The dipole moment μ_z of [CH₂CHCHCHCHCHCH₂]⁻ from density matrices under an energy cap

C₇H₉⁻ is the planar all-trans zigzag CH₂–CH–CH–CH–CH–CH–CH₂, numbered 1 to 7 in that order. Its chain bonds lie in the yz plane at ±30° to +y, with the even atoms towards +z, and all its angles are 120°. Its bonds, and their symmetric copies, are C1–C2 = 1.38, C2–C3 = 1.43, C3–C4 = 1.41 and C–H = 1.09 Å. Ĥ is the Coulomb Hamiltonian of 8 π electrons (44 more are frozen) in 7 orbitals: π₁² π₂² π₃² π₄² of Hartree–Fock (RHF) in cc-pVDZ, and the 3 virtual π combinations closest to the STO-3G space. Its rounded integrals define a finite-basis problem, not the continuum one. Energies are in mEh, with totals counted from E(RHF) = −270.234 Eh. The Fock levels are π₁ −287 (23% on C4), π₂ −238 (23% each on C2 and C6), π₃ −152 (24% each on C1 and C7), π₄ −23 (30% each on C3 and C5), π₅ 383 (30% on C4), π₆ 509 (27% each on C2 and C6) and π₇ 594 (26% on C4). Percentages are uncertified weights of orbitals on atoms and, below, of vectors in excitations i → a of the RHF determinant (only the largest are listed).

ψ is the lowest of 254 ¹A₁ states (in C₂v), and A is the dipole moment μ_z, Σqz over all charges q, about the centre of nuclear charge (in D). Operators are projected on these states. Enclose ⟨A⟩ in ψ by semidefinite programs over the 353 elements of the one- and two-electron density matrices, given the electron number N, the spin S and an upper bound U on the energy. Bounds are rounded outwards. Widths are taken from the printed bounds; other table entries, intermediate steps and diagnostics use unrounded values.

The one-electron matrix of A has the rounded eigenvalues −2.07, −2, −1.89, 1.24, 1.28, 1.42, 1.53, and the frozen electrons add −0.22. Filling the unrounded ones from either end with 4 pairs gives A₋ = −9.7 ≤ A ≤ A₊ = 10.8. Shell by shell, RHF gives −0.222 (frozen electrons) − 2×0.228 (π₁) − 2×0.160 (π₂) + 2×0.055 (π₃) + 2×1.251 (π₄) ≈ 1.61. Every state has ⟨O†O⟩ ≥ 0 for O ~ aa (D), a†a† (Q) and a†a (G), and ⟨O†O + OO†⟩ ≥ 0 for aaa (T1) and a†aa (T2). For O ~ a†a that keep its spin and spatial symmetry, the eigenstate ψ also obeys 9 Brillouin equations ⟨[Ĥ, O]⟩ = 0 (B) and, being the lowest, stability, ⟨[O†, [Ĥ, O]]⟩ ≥ 0 (St). So ⟨A⟩ lies between the extremes of A over all density matrices that pass these tests and have ⟨Ĥ⟩ ≤ U; no gap is needed. With U = −59.31, from full CI, verified dual solutions give these intervals, whose widths are in units of 0.437, the distance from RHF's 1.613 to the uncertified true 1.176:
conditions | largest block | seconds | energy ≥ | ⟨A⟩ | width
D and occupations ≤ 2 | 16 | 0.41 | −2484 | [−9.7, 10.8] | 47
DQ | 16 | 0.54 | −342 | [−3.8, 3.9] | 18
DQG | 25 | 1.2 | −71 | [−0.1, 2.2] | 5.3
DQG + B | 25 | 1.3 | −71 | [0.67, 1.37] | 1.6
DQG + T1 + T2 | 172 | 30 | −59.46 | [1.04, 1.31] | 0.62
DQG + T1 + T2 + B | 172 | 29 | −59.46 | [1.137, 1.208] | 0.16

B removes 70% of the DQG width. It cannot raise the energy bound, since the relaxed set is closed under orbital rotations. T1 and T2 take the distance from that bound to U from 11.69 to 0.15, for which a square-root law predicts a width of 2.3×√(0.15/11.69) ≈ 0.26; it is 0.27. Keeping occupations between 0 and 2, DQG + B gives [0.49, 1.39] without D, [0.2, 1.5] without Q and [−2.7, 1.9] without G.

On states of this N and S, with the squares O†O sorted by O's spin, the DQG certificates read, with rounded multipliers, A + 0.1 ⪰ 0.0499(U − Ĥ) + squares, whose mean in ψ includes 40% from singlet Q, 27% from singlet G and 16% from triplet G; and 2.2 − A ⪰ 0.0503(U − Ĥ) + squares, whose mean in ψ includes 42% from singlet Q, 31% from singlet G and 17% from triplet G. DQG's extreme one-electron density matrices (uncertified) differ most in:
element | of A | at the minimum | in ψ | at the maximum
π₃–π₅ | 1.54 | −0.186 | −0.057 | 0.054
π₂–π₆ | 1.7 | −0.126 | −0.026 | 0.071
π₁–π₇ | 1.79 | −0.103 | −0.014 | 0.068
π₄–π₆ | 0.09 | −0.063 | 0.002 | 0.012
The minimum has |⟨[Ĥ, O]⟩| = 140 for the rotation of π₁ into π₇, and a violated doublet T2 condition, led by a†(π₄) a(π₁) a(π₅). The maximum has |⟨[Ĥ, O]⟩| = 140 for the rotation of π₁ into π₇, and a violated doublet T2 condition, led by a†(π₃) a(π₄) a(π₅).

Looser caps give these intervals, beside the extremes over genuine states under the same cap:
cap U | all ¹A₁ states (uncertified) | DQG | DQG + B | DQG + B + St
none | – | [−9.7, 10.8] | [−6.8, 5.0] | [−4.4, 3.3]
0 (RHF) | [−1.4, 3.7] | [−1.7, 3.9] | [−0.1, 1.8] | [−0.1, 1.7]
−56.3 (CISD) | [0.6, 1.7] | [−0.2, 2.3] | [0.61, 1.41] | [0.61, 1.41]
−59.31 (full CI) | [1.157, 1.196] | [−0.1, 2.2] | [0.67, 1.37] | [0.67, 1.37]

Under the RHF and CISD caps, DQG + B gives a narrower interval than perfect knowledge of which density matrices belong to states would. With no cap, B and St leave 38% of DQG's interval, and B alone 58%. The RHF value, 1.6133, is first excluded by DQG + B, and DQG + T1 + T2 + B proves that correlation in this space lowers ⟨A⟩ by 0.405 to 0.477 D. ⟨A⟩ is positive, as DQG + B is the first to prove.